A wire network of four cells at flux 1/12 per square

· 1 ·
2 3 4
2 · ·

Equal digits mark the unit squares of one cell, and thin wires follow the cells' outlines. With f = 1/12 flux quanta per square, bound the lowest eigenvalue λ of (−i d/ds − a)², where a is the vector potential along a wire and junctions are Kirchhoff. In a superconductor, λ sets the Little–Parks shift of Tc.

Bounds are rounded outwards (lower ones down, upper ones up). Percentages come from the printed bounds.

From the picture's lower left corner, the junctions are at A(1, 2), B(2, 2), C(1, 1), D(2, 1). A ring of length P whose flux is δ from an integer costs at least (2πδ/P)². Share out each wire's kinetic energy among rings:

cells enclosed | wires | P | flux | level | share | share×level ≥
1 | AB AB′ | 4 | 1/12 | π²/576 | 1/2 | 0.0085
2 | AC AC′ | 6 | 1/6 | π²/324 | 1/2 | 0.0152
4 | BD BD′ | 4 | 1/12 | π²/576 | 1/2 | 0.0085
2, 3 | AB AC′ BD CD | 8 | 1/4 | π²/256 | 1/2 | 0.0192
1, 3, 4 | AB′ AC BD′ CD | 8 | 1/4 | π²/256 | 1/2 | 0.0192

No wire's shares may exceed 1 in all, and each wire collects share×level from every ring through it. The phase θ is for later.

wire | cells beside it | ℓ | θ = 2πf∫x dy | share used | cost per probability
AB | 1, 3 | 1 | 0 | 1 | 0.0085 + 0.0192 = 0.0277
AB′ | 1 | 3 | −π/6 | 1 | 0.0085 + 0.0192 = 0.0277
AC | 2, 3 | 1 | −π/6 | 1 | 0.0152 + 0.0192 = 0.0344
AC′ | 2 | 5 | π/6 | 1 | 0.0152 + 0.0192 = 0.0344
BD | 3, 4 | 1 | −π/3 | 1 | 0.0085 + 0.0192 = 0.0277
BD′ | 4 | 3 | −π/2 | 1 | 0.0085 + 0.0192 = 0.0277
CD | 3 | 1 | 0 | 1 | 0.0192 + 0.0192 = 0.0384

The cheapest wire bounds the whole, so λ ≥ 0.0277, set by AB, AB′, BD and BD′. From above, London's trial state has constant modulus. If its phase winds (0, 0, 0, 0) times around the cells, its loop currents 2πj obey Kirchhoff's equations, with lengths as resistances and winding − flux as the source:

4j₁ − j₃ = −1/12
6j₂ − j₃ = −1/6
−j₁ − j₂ + 4j₃ − j₄ = −1/12
−j₃ + 4j₄ = −1/12

Thus j = (−31, −34, −44, −31)/960, and Σj×(right side) = 29/1920. Times 4π², over the total length 15, this gives λ ≤ 0.03976. The windings (0, 1, 0, 0) give the next-lowest value, 0.3140.

Solving on each wire gives an exact count. The levels below k² number Σ⌊kℓ/π⌋ plus the negative pivots of the Hermitian matrix with diagonal Σ cot kℓ and off-diagonals −Σexp(iθ)/sin kℓ.

Here every kℓ is below π, so only the pivots count.

k | pivots, A to D | count
0.1989 | 12.0, 9.18, 6.72, 0.0023 | 0
0.199 | 12.0, 9.18, 6.72, −0.00068 | 1

The count gives 0.039561 ≤ λ ≤ 0.039601. The rings reach 70% of that upper bound, and London's exceeds it by 0.40%.

The three methods at this and other fields:

flux f | rings' bound, best shares | λ | London's bound | windings
1/12 | 0.0283 | 0.039561 to 0.039601 | 0.0398 | (0, 0, 0, 0)
1/6 | 0.111 | 0.154 to 0.155 | 0.160 | (0, 0, 0, 0)
1/4 | 0.150 | 0.232 to 0.233 | 0.260 | (0, 1, 0, 0)
1/3 | 0.0978 | 0.227 to 0.228 | 0.351 | (0, 1, 0, 0)
5/12 | 0.0426 | 0.181 to 0.182 | 0.369 | (0, 1, 1, 0)
1/2 | 0.112 | 0.161 to 0.162 | 0.379 | (0, 1, 1, 0)